Randomly frozen atoms in a harmonic tetragonal lattice: the zero-point energy

Atoms of mass 1 on the infinite tetragonal lattice (square layers directly above one another) have one displacement x each. A site has 4 in-plane bonds and 2 interlayer bonds. A bond costs ½K(x_i − x_j)², with K = 2 (in-plane) and 1 (interlayer). Independently, with probability 1/2, each atom is frozen in place.
Bound the quantum ground-state energy per atom, e, with ħ = 1.

Bounds and ranges, including those in percent, are rounded outwards (lower ends down, upper ends up). Gaps and other percentages come from the printed bounds.

Let ξ = 1 or 0 be the factor on an atom's inverse mass, so that ξ_k = ⟨ξᵏ⟩ = 1/2 for every k ≥ 1. With D the force-constant matrix in mass-weighted coordinates, e = ½ tr √D per atom. This is 1.537733 to 1.537794 if every ξ = 1, and 0 if every ξ = 0. It is jointly concave in the ξ's and, as a trace norm, jointly convex in their square roots. By Jensen's inequality, the uniform crystal with ξ = 1/2 gives e ≤ 1.088, and that with ξ = 1/4 = ⟨√ξ⟩² gives e ≥ 0.768. The latter is also the energy of two pure domains, up to rounding.

At most μ₀ = 1/2 mode per atom can have ω > 0. The moments μ_k = tr Dᵏ per atom are sums over closed walks on the atoms. Staying has the weight 10/m, and stepping along a bond −K/m. Using one atom j times brings a factor ξ_j:
μ₁ = 10ξ₁ = 5
μ₂ = 100ξ₂ + 18ξ₁² = 109/2
μ₃ = 1000ξ₃ + 540ξ₁ξ₂ = 635
μ₄ = 10000ξ₄ + 7200ξ₁ξ₃ + 3666ξ₂² + 516ξ₁²ξ₂ + 192ξ₁⁴ = 7793
μ₅ = 100000ξ₅ + 90000ξ₁ξ₄ + 93300ξ₂ξ₃ + 12900ξ₁²ξ₃ + 12900ξ₁ξ₂² + 9600ξ₁³ξ₂ = 99650

Now 2e sums ω over the modes, and μ_k sums ω²ᵏ. By Hölder's inequality, e ≤ ½√(μ₀μ₁) ≤ 0.7906 and e ≥ ½√(μ₁³/μ₂) ≥ 0.7572. Polynomials that are nonnegative for ω ≥ 0 and have no odd power beyond ω, summed over the modes, do better:
(ω − 3)²(ω − 4)²(ω² + 14ω + 61) = ω⁶ − 62ω⁴ + 2245ω² − 8232ω + 8784 ≥ 0, so 16464e ≤ 8784μ₀ + 2245μ₁ − 62μ₂ + μ₃, or e ≤ 0.7819.
ω(ω − 3)²(ω − 4)²(61ω³ + 854ω² + 4309ω + 8232) = 61ω⁸ − 3194ω⁶ + 64621ω⁴ − 762480ω² + 1185408ω ≥ 0, so 2370816e ≥ 762480μ₁ − 64621μ₂ + 3194μ₃ − 61μ₄, or e ≥ 0.7775.

Such polynomials with n double roots need the moments up to μ_2n, and the best roots are Gauss nodes. The moments are exact, from an expansion in the fluctuations of ξ with the listed number of terms.
n | μ_2n/μ_(2n−1) | terms | e ≥ | e ≤ | gap/upper bound | seconds from n − 1 to n
2 | 12.3 | 520 | 0.77875 | 0.78142 | 0.34% | 0.002
3 | 13.2 | 4392 | 0.78072 | 0.78103 | 0.040% | 0.006
4 | 13.9 | 34744 | 0.780957 | 0.781001 | 0.0056% | 0.04
5 | 14.4 | 266504 | 0.780990 | 0.780998 | 0.0010% | 0.4
In all, 0.780990 ≤ e ≤ 0.780998.

The random mixture lies 1.572% to 1.578% above two pure domains. At other probabilities, with n = 5:
probability | μ₁ | μ₂ | e ≥ | e ≤ | excess over domains
0.1 | 9 | 104.58 | 1.38873 | 1.38924 | 0.34% to 0.39%
0.25 | 7.5 | 85.125 | 1.163165 | 1.163272 | 0.85% to 0.87%
0.75 | 2.5 | 26.125 | 0.392973 | 0.392975 | 2.217% to 2.222%
0.9 | 1 | 10.18 | 0.157750 | 0.157751 | 2.582% to 2.587%